Exactly solvable pieces for the spin-1/2 Heisenberg model on a modulated face-centred cubic lattice, J = (2/3, 1/4, 1, 1/2)

Spins 1/2 sit on an infinite face-centred cubic lattice with a periodic pattern of couplings. Its 3D cell has one site (A), and A(0,0,1) is A shifted by (0,0,1) cells. Each cell's six bonds form four symmetry classes:
class 1, J₁ = 2/3: A–A(0,0,1), A–A(1,−1,0) (making sheets)
class 2, J₂ = 1/4: A–A(0,1,0) (making chains)
class 3, J₃ = 1: A–A(1,0,1) (making chains)
class 4, J₄ = 1/2: A–A(1,0,0), A–A(0,1,1) (making sheets)
H = Σ J Sᵢ·Sⱼ counts each bond once, with ħ = 1. Bound the ground-state energy per site, e.

Decimal bounds are rounded outwards (lower ones down, upper ones up). Gaps and percentages come from the printed numbers.

Let cₖ be the mean of ⟨S·S⟩ over class k. The classes have 2, 1, 1 and 2 bonds per site, so e = (4/3)c₁ + (1/4)c₂ + c₃ + c₄. An operator inequality on a small piece, averaged over its symmetry copies, constrains c₁, c₂, c₃ and c₄ in any state. Minimizing e under such constraints gives a lower bound. A piece's sites are numbered as listed, and a sum of spins shares its letter with its quantum number.

Single bonds allow −3/4 ≤ c₁, c₂, c₃, c₄ ≤ 1/4, so e ≥ −43/16, with the optimum c = (−3/4, −3/4, −3/4, −3/4).

Stars.
(a) On the six-arm star {A, A(1,0,0), A(−1,0,0), A(1,0,1), A(−1,0,−1), A(0,1,1), A(0,−1,−1)}, K = S₂+…+S₇ and T = S₁+K give S₁·K = (1/2)T(T+1) − (1/2)K(K+1) − 3/8, with minimum −2 at (K, T) = (3, 5/2) (next −3/2 at (2, 3/2), then −1 at (1, 1/2)). Its bonds 1–4, 1–5 (class 3) and 1–2, 1–3, 1–6, 1–7 (class 4) give 2c₃ + 4c₄ ≥ −2, which the last optimum's −9/2 violates.
(b) The six-arm star {A, A(0,0,1), A(0,0,−1), A(1,−1,0), A(−1,1,0), A(1,0,1), A(−1,0,−1)} has the levels of (a). Its bonds 1–2, 1–3, 1–4, 1–5 (class 1) and 1–6, 1–7 (class 3) give 4c₁ + 2c₃ ≥ −2, which the last optimum's −9/2 violates.
(c) On the eight-arm star {A, A(1,0,0), A(−1,0,0), A(0,1,0), A(0,−1,0), A(1,0,1), A(−1,0,−1), A(0,1,1), A(0,−1,−1)}, K = S₂+…+S₉ and T = S₁+K give S₁·K = (1/2)T(T+1) − (1/2)K(K+1) − 3/8, with minimum −5/2 at (K, T) = (4, 7/2) (next −2 at (3, 5/2), then −3/2 at (2, 3/2)). Its bonds 1–4, 1–5 (class 2), 1–6, 1–7 (class 3) and 1–2, 1–3, 1–8, 1–9 (class 4) give 2c₂ + 2c₃ + 4c₄ ≥ −5/2, which the last optimum's −6 violates.
(d) On the ten-arm star {A, A(1,0,0), A(−1,0,0), A(0,0,1), A(0,0,−1), A(1,−1,0), A(−1,1,0), A(1,0,1), A(−1,0,−1), A(0,1,1), A(0,−1,−1)}, K = S₂+…+S₁₁ and T = S₁+K give S₁·K = (1/2)T(T+1) − (1/2)K(K+1) − 3/8, with minimum −3 at (K, T) = (5, 9/2) (next −5/2 at (4, 7/2), then −2 at (3, 5/2)). Its bonds 1–4, 1–5, 1–6, 1–7 (class 1), 1–8, 1–9 (class 3) and 1–2, 1–3, 1–10, 1–11 (class 4) give 4c₁ + 2c₃ + 4c₄ ≥ −3, which the last optimum's −15/2 violates.
By (a), (b), (c) and (d), e = (1/24)(2c₃ + 4c₄) + (1/4)(4c₁ + 2c₃) + (1/8)(2c₂ + 2c₃ + 4c₄) + (1/12)(4c₁ + 2c₃ + 4c₄) ≥ −1/12 − 1/2 − 5/16 − 1/4 = −55/48, now at c = (−1/4, −1/4, −1/2, −1/4).

Simplices.
(e) On the triangle {A, A(1,0,0), A(0,0,−1)}, T = S₁+S₂+S₃ gives S₁·S₂ + S₁·S₃ + S₂·S₃ = (1/2)T(T+1) − 9/8, with minimum −3/4 at T = 1/2 (next 3/4 at 3/2). Its bonds 1–3 (class 1), 2–3 (class 3) and 1–2 (class 4) give c₁ + c₃ + c₄ ≥ −3/4, which the last optimum's −1 violates.
(f) The triangle {A, A(1,0,0), A(0,1,0)} has the levels of (e). Its bonds 2–3 (class 1), 1–3 (class 2) and 1–2 (class 4) give c₁ + c₂ + c₄ ≥ −3/4, which the last optimum's −3/4 just meets.
The new optimum also rests on pieces of an earlier kind.
(g) The six-arm star {A, A(0,1,0), A(0,−1,0), A(0,0,1), A(0,0,−1), A(1,−1,0), A(−1,1,0)} has the levels of (a). Its bonds 1–4, 1–5, 1–6, 1–7 (class 1) and 1–2, 1–3 (class 2) give 4c₁ + 2c₂ ≥ −2, which the last optimum's −3/2 satisfies.
(h) The eight-arm star {A, A(0,1,0), A(0,−1,0), A(0,0,1), A(0,0,−1), A(1,−1,0), A(−1,1,0), A(1,0,1), A(−1,0,−1)} has the levels of (c). Its bonds 1–4, 1–5, 1–6, 1–7 (class 1), 1–2, 1–3 (class 2) and 1–8, 1–9 (class 3) give 4c₁ + 2c₂ + 2c₃ ≥ −5/2, which the last optimum's −5/2 just meets.
By (g), (h), (e) and (f), e = (1/24)(4c₁ + 2c₂) + (1/24)(4c₁ + 2c₂ + 2c₃) + (11/12)(c₁ + c₃ + c₄) + (1/12)(c₁ + c₂ + c₄) ≥ −1/12 − 5/48 − 11/16 − 1/16 = −15/16, now at c = (−3/8, −1/4, −1/4, −1/8).

Complete multipartite pieces.
(i) On the square pyramid {A, A(1,0,0), A(0,1,1), A(0,1,0), A(1,0,1)}, K = S₂+S₃, L = S₄+S₅ and T = S₁+K+L give S₁·K + S₁·L + K·L = (1/2)T(T+1) − (1/2)L(L+1) − (1/2)K(K+1) − 3/8, with minimum −2 at (K, L, T) = (1, 1, 1/2) (next −1 at (0, 1, 1/2)), up to swapping like groups of sites. Its bonds 2–4, 2–5, 3–4, 3–5 (class 1), 1–4 (class 2), 1–5 (class 3) and 1–2, 1–3 (class 4) give 4c₁ + c₂ + c₃ + 2c₄ ≥ −2, which the last optimum's −9/4 violates.
(j) The square pyramid {A, A(1,0,0), A(0,−1,−1), A(0,0,−1), A(1,−1,0)} has the levels of (i). Its bonds 1–4, 1–5 (class 1), 2–5, 3–4 (class 2), 2–4, 3–5 (class 3) and 1–2, 1–3 (class 4) give 2c₁ + 2c₂ + 2c₃ + 2c₄ ≥ −2, which the last optimum's −2 just meets.
By (h), (e), (i) and (j), e = (1/24)(4c₁ + 2c₂ + 2c₃) + (3/4)(c₁ + c₃ + c₄) + (1/12)(4c₁ + c₂ + c₃ + 2c₄) + (1/24)(2c₁ + 2c₂ + 2c₃ + 2c₄) ≥ −5/48 − 9/16 − 1/6 − 1/12 = −11/12, now at c = (−5/16, −1/4, −3/8, −1/16).

Pieces with weighted inner bonds.
(k) On the bow tie {A, A(0,0,1), A(1,0,1), A(0,0,−1), A(−1,0,−1)}, K = S₂+S₃, L = S₄+S₅, M = K+L and T = S₁+M give 2S₁·M + S₄·S₅ + S₂·S₃ = T(T+1) − M(M+1) + (1/2)L(L+1) + (1/2)K(K+1) − 9/4, with minimum −5/2 at (K, L, M, T) = (0, 1, 1, 1/2) and (1, 1, 2, 3/2) (next −3/2 at (0, 0, 0, 1/2) and (1, 1, 1, 1/2)), up to swapping like groups of sites. Its bonds 1–2, 1–4 (class 1), 1–3, 1–5 (class 3) and 2–3, 4–5 (class 4), counted with their weights, give 4c₁ + 4c₃ + 2c₄ ≥ −5/2, which the last optimum's −23/8 violates.
(l) On the 5-site piece {A, A(−1,0,−1), A(1,0,0), A(1,−1,0), A(1,0,1)}, K = S₃+S₄+S₅, L = S₂+K and T = S₁+L give 3S₁·L + S₃·S₄ + S₃·S₅ + S₄·S₅ = (3/2)T(T+1) − (3/2)L(L+1) + (1/2)K(K+1) − 9/4, with minimum −15/4 at (K, L, T) = (1/2, 1, 1/2) and (3/2, 2, 3/2) (next −9/4 at (3/2, 1, 1/2)). Its bonds 1–4, 3–5 (class 1), 3–4 (class 2), 1–2, 1–5 (class 3) and 1–3, 4–5 (class 4), counted with their weights, give 4c₁ + c₂ + 6c₃ + 4c₄ ≥ −15/4, which the last optimum's −4 violates.
(m) On the 6-site piece {A, A(1,0,1), A(1,0,0), A(0,0,1), A(1,−1,0), A(0,1,1)}, K = S₁+S₂, L = S₃+S₄+S₅+S₆ and T = K+L give K·L + 3S₁·S₂ = (1/2)T(T+1) − (1/2)L(L+1) + K(K+1) − 9/4, with minimum −9/4 at (K, L, T) = (0, 0, 0), (0, 1, 1), (0, 2, 2) and (1, 2, 1) (next −5/4 at (1, 1, 0)). Its bonds 1–4, 1–5, 2–3, 2–6 (class 1), 1–2 (class 3) and 1–3, 1–6, 2–4, 2–5 (class 4), counted with their weights, give 4c₁ + 3c₃ + 4c₄ ≥ −9/4, which the last optimum's −21/8 violates.
(n) On the four-triangle windmill {A, A(0,1,0), A(−1,1,0), A(0,−1,0), A(1,−1,0), A(0,0,1), A(1,0,1), A(0,0,−1), A(−1,0,−1)}, K = S₂+S₃, L = S₄+S₅, M = S₆+S₇, N = S₈+S₉, P = K+L+M+N and T = S₁+P give 2S₁·P + S₈·S₉ + S₆·S₇ + S₄·S₅ + S₂·S₃ = T(T+1) − P(P+1) + (1/2)N(N+1) + (1/2)M(M+1) + (1/2)L(L+1) + (1/2)K(K+1) − 15/4, with minimum −4 at (K, L, M, N, P, T) = (0, 0, 0, 1, 1, 1/2), (0, 0, 1, 1, 2, 3/2), (0, 1, 1, 1, 3, 5/2) and (1, 1, 1, 1, 4, 7/2) (next −3), up to swapping like groups of sites. Its four class-1, two class-2, two class-3 and four class-4 bonds, counted with their weights, give 8c₁ + 4c₂ + 4c₃ + 4c₄ ≥ −4, which the last optimum's −21/4 violates.
By (k), (l), (m) and (n), e = (5/96)(4c₁ + 4c₃ + 2c₄) + (1/48)(4c₁ + c₂ + 6c₃ + 4c₄) + (7/48)(4c₁ + 3c₃ + 4c₄) + (11/192)(8c₁ + 4c₂ + 4c₃ + 4c₄) ≥ −25/192 − 5/64 − 21/64 − 11/48 = −49/64, now at c = (−9/64, −3/16, −7/16, −3/32).

Trial states give upper bounds.
Put A up, reversing with each step along the second or third axis. Then 2 of 2, 1 of 1, 1 of 1 and 0 of 2 bonds are antiparallel, so c = (−1/4, −1/4, −1/4, 1/4) and e ≤ −19/48 < −0.3958.
On each antiparallel bond of class 1 or 3, with i up and j down, now apply exp(−2iθ SˣᵢSʸⱼ), and write s = sin θ, u = cos θ. These gates commute, and a partner of spin S shortens a site's mean spin by u^(2S). Summing 2S over a site's partners gives m = 6. With g = uᵐ⁻¹, a gated bond's ⟨S·S⟩ is multiplied by gᵢgⱼ + s(gᵢ + gⱼ), and any other's by u^(2S) for each partner that its ends don't share:
  c₁ = −(1/4)u¹⁰ − (1/2)su⁵
  c₂ = −(1/4)u¹²
  c₃ = −(1/4)u¹⁰ − (1/2)su⁵
  c₄ = (1/4)u⁸
At s = 0.21, c ≈ (−0.2933, −0.1907, −0.2933, 0.2087) and e ≤ −0.5233.
Or isolate the bond {A, A(1,0,1)}, repeated by (1,0,0), (1,−1,1) and (0,1,1). Rotation-averaged ground states make all other bonds vanish. So e ≤ (−3/4)/2 = −3/8 = −0.375.

Each row keeps the pieces above it, except in the last column. Gaps run from the exact fractions above to the −0.5233 of the gated state, relative to its magnitude.
pieces added | inequalities kept for these pieces (the strongest for each left side) | e ≥ | gap | e ≥ from these and single bonds
single bonds | 8 | −2.6875 | 414% | −2.6875
stars | 48 | −1.1459 | 119% | −1.1459
simplices | 3 | −0.9375 | 79% | −1.0625
complete multipartite pieces | 23 | −0.9167 | 75% | −1.2709
pieces with weighted inner bonds | 368 | −0.7657 | 46% | −0.7657
The last column also rests on:
  for simplices, e = (1/12)c₁ + (1/4)(−c₄) + (c₁ + c₃ + c₄) + (1/4)(c₁ + c₂ + c₄) ≥ −1/16 − 1/16 − 3/4 − 3/16 = −17/16
  for complete multipartite pieces, e = (7/12)(−c₂) + (1/6)c₃ + (1/6)(4c₁ + c₂ + c₃ + 2c₄) + (1/3)(2c₁ + 2c₂ + 2c₃ + 2c₄) ≥ −7/48 − 1/8 − 1/3 − 2/3 = −61/48
Of the inequalities kept in all rows together, 428 aren't printed above, as no bound in the table needs them.

So −0.7657 ≤ e ≤ −0.5233. The gated state leaves slack 0.5710 in (k), 1.4611 in (l), 1.0317 in (m) and 0.5524 in (n). Multiplied by 5/96, 1/48, 7/48 and 11/192, that is 12%, 13%, 62% and 13% of the gap of 0.2424. With e ≤ −0.5233, the inequalities above force c₁ ≥ −0.624; c₂ ≥ −0.636; c₄ ≥ −0.625.

Varying J₄ alone also uses:
  4c₄ ≥ −3/2, from equal weights on the four-arm star {A, A(1,0,0), A(−1,0,0), A(0,1,1), A(0,−1,−1)}
  4c₁ + 6c₂ + 12c₄ ≥ −5, from weights 3 (1–2, 1–3, 1–4, 1–5, 1–6, 1–7) and 1 (2–3, 2–4, 5–6, 5–7) on the 7-site piece {A, A(0,1,0), A(1,0,0), A(0,1,1), A(0,−1,0), A(−1,0,0), A(0,−1,−1)}
  4c₁ + 6c₃ + 12c₄ ≥ −5, from weights 3 (1–2, 1–3, 1–4, 1–5, 1–6, 1–7) and 1 (2–3, 2–4, 5–6, 5–7) on the 7-site piece {A, A(1,0,1), A(1,0,0), A(0,1,1), A(−1,0,−1), A(−1,0,0), A(0,−1,−1)}
  12c₁ + 6c₃ + 4c₄ ≥ −5, from weights 3 (1–2, 1–3, 1–4, 1–5, 1–6, 1–7) and 1 (2–3, 2–4, 5–6, 5–7) on the 7-site piece {A, A(1,0,1), A(0,0,1), A(1,−1,0), A(−1,0,−1), A(0,0,−1), A(−1,1,0)}
  8c₁ + 4c₃ + 8c₄ ≥ −4, from weights 2 (1–2, 1–3, 1–4, 1–5, 1–6, 1–7, 1–8, 1–9) and 1 (2–3, 4–5, 6–7, 8–9) on the four-triangle windmill {A, A(1,0,0), A(0,0,−1), A(−1,0,0), A(0,0,1), A(1,−1,0), A(0,−1,−1), A(−1,1,0), A(0,1,1)}
  4c₁ + 4c₂ + 4c₃ + 8c₄ ≥ −4, from weights 2 (1–2, 1–3, 1–4, 1–5, 1–6, 1–7, 1–8, 1–9) and 1 (2–3, 4–5, 6–7, 8–9) on the four-triangle windmill {A, A(1,0,0), A(1,0,1), A(−1,0,0), A(−1,0,−1), A(0,1,0), A(0,1,1), A(0,−1,0), A(0,−1,−1)}
The bound is then a broken line:
J₄ | optimal c | e ≥
0 to 23/72 | (−1/4, −1/4, −1/2, 1/4) | −43/48 + (1/2)J₄
23/72 to 5/12 | (−11/56, −1/7, −11/28, −1/14) | −29/42 − (1/7)J₄
5/12 to 47/84 | (−9/64, −3/16, −7/16, −3/32) | −43/64 − (3/16)J₄
47/84 to 17/24 | (−3/25, −21/100, −43/100, −3/25) | −257/400 − (6/25)J₄
17/24 to 19/24 | (−3/16, −3/16, −1/4, −3/16) | −35/64 − (3/8)J₄
19/24 to 1 | (−1/8, −1/8, −1/4, −1/4) | −43/96 − (1/2)J₄
1 to 5/4 | (−1/8, −1/8, −1/8, −5/16) | −31/96 − (5/8)J₄
5/4 to 2 | (−1/8, 0, 0, −3/8) | −1/6 − (3/4)J₄